The lowest [3,1]S level of four electrons on a many-valley donor of charge 13, from its neighbours in Z

In an isotropic effective-mass model, four electrons with spin and valley labels are bound to a fixed charge Z = 13. In the continuum and in effective hartree, H = Σᵢ(pᵢ²/2 − 13/rᵢ) + Σᵢ<ⱼ 1/rᵢⱼ. The sector [3,1]S has an orbital function of Young symmetry [3,1] (three electrons can share an orbital, but not four), L = 0 and even parity, with multiplets at E₁ ≤ E₂ ≤ …. Separate calculations give lower bounds on E₁ for two other values of the attracting charge Z, and for each a trial state with kinetic energy at most T, ⟨Σ1/rᵢ⟩ at least A and repulsion at most B:
Z | E₁ ≥ | T | A | B
10 | −139.0926 | 139.0921 | 30.0162 | 21.9787
18 | −483.2276 | 483.2265 | 56.0170 | 41.8542
What do these prove about E₁ at Z = 13, with no new integrals?

Bounds are rounded outwards (lower ones down, upper ones up), with square roots rounded up and E₁/Z² down. Gaps come from the printed bounds.

E₁ is a minimum over states, so each row gives an upper bound T − 13A + B. Shrinking all lengths by s makes that s²T − s(13A − B), whose least value is −(13A − B)²/(4T).
From Z = 10: 13A − B = 368.2319, so E₁ ≤ −229.1398 as it stands, and E₁ ≤ −243.7139 at s ≈ 1.3237.
From Z = 18: 13A − B = 686.3668, so E₁ ≤ −203.1403 as it stands, and E₁ ≤ −243.7259 at s ≈ 0.7102.

Without repulsion the sector begins with 1s³2s at −274.625, so E₁ ≥ −(13/8)Z² ≥ −274.625. Gaps below are measured from −243.7259, relative to the 30.8991 between these two.

1. In lengths 1/Z, H/Z² has a unit attracting charge and a positive repulsion of strength 1/Z. So E₁/Z² can only rise as Z falls, and E₁ ≥ (13/18)² × (−483.2276) ≥ −252.0540, a gap of 27%.
2. A minimum of linear functions of Z is concave, and lies above its chords. As 13 = (5/8)·10 + (3/8)·18, E₁ ≥ (5/8)(−139.0926) + (3/8)(−483.2276) ≥ −268.1433, a gap of 79%. Even −(13/8)Z² alone would lose (13/8) × 3 × 5 = 24.4 to this chord, against the 24.4 lost here.
3. Likewise E₁/Z² is concave in 1/Z. As 1/13 = (25/52)/10 + (27/52)/18, E₁ ≥ 169[(25/52)(−1.3909260) + (27/52)(−1.4914433)] ≥ −243.8869, a gap of 0.52%.
4. By the dilation above, √(−E₁) is a maximum of the linear functions (ZA − B)/(2√T), so it's convex in Z. Then √(−E₁) ≤ (5/8) × 11.793753 + (3/8) × 21.982439, and E₁ ≥ −243.8130, a gap of 0.28%.
5. Its slope never exceeds the limit √(13/8), so Z = 10 alone gives √(−E₁) ≤ 11.793753 + 3 × 1.274755, and E₁ ≥ −243.9225, a gap of 0.64%.

Thus −243.8130 ≤ E₁ ≤ −243.7259, by step 4. Uncertified, an interpolation of separate variational energies at Z = 4, 6, 10 and 18 gives E₁ ≈ −243.7668, and step 4 with those energies as inputs gives −243.8122. So of the gap of 0.0871, about 0.0409 is in the borrowed trial state, 0.0454 in the chord and 0.0008 in the given lower bounds.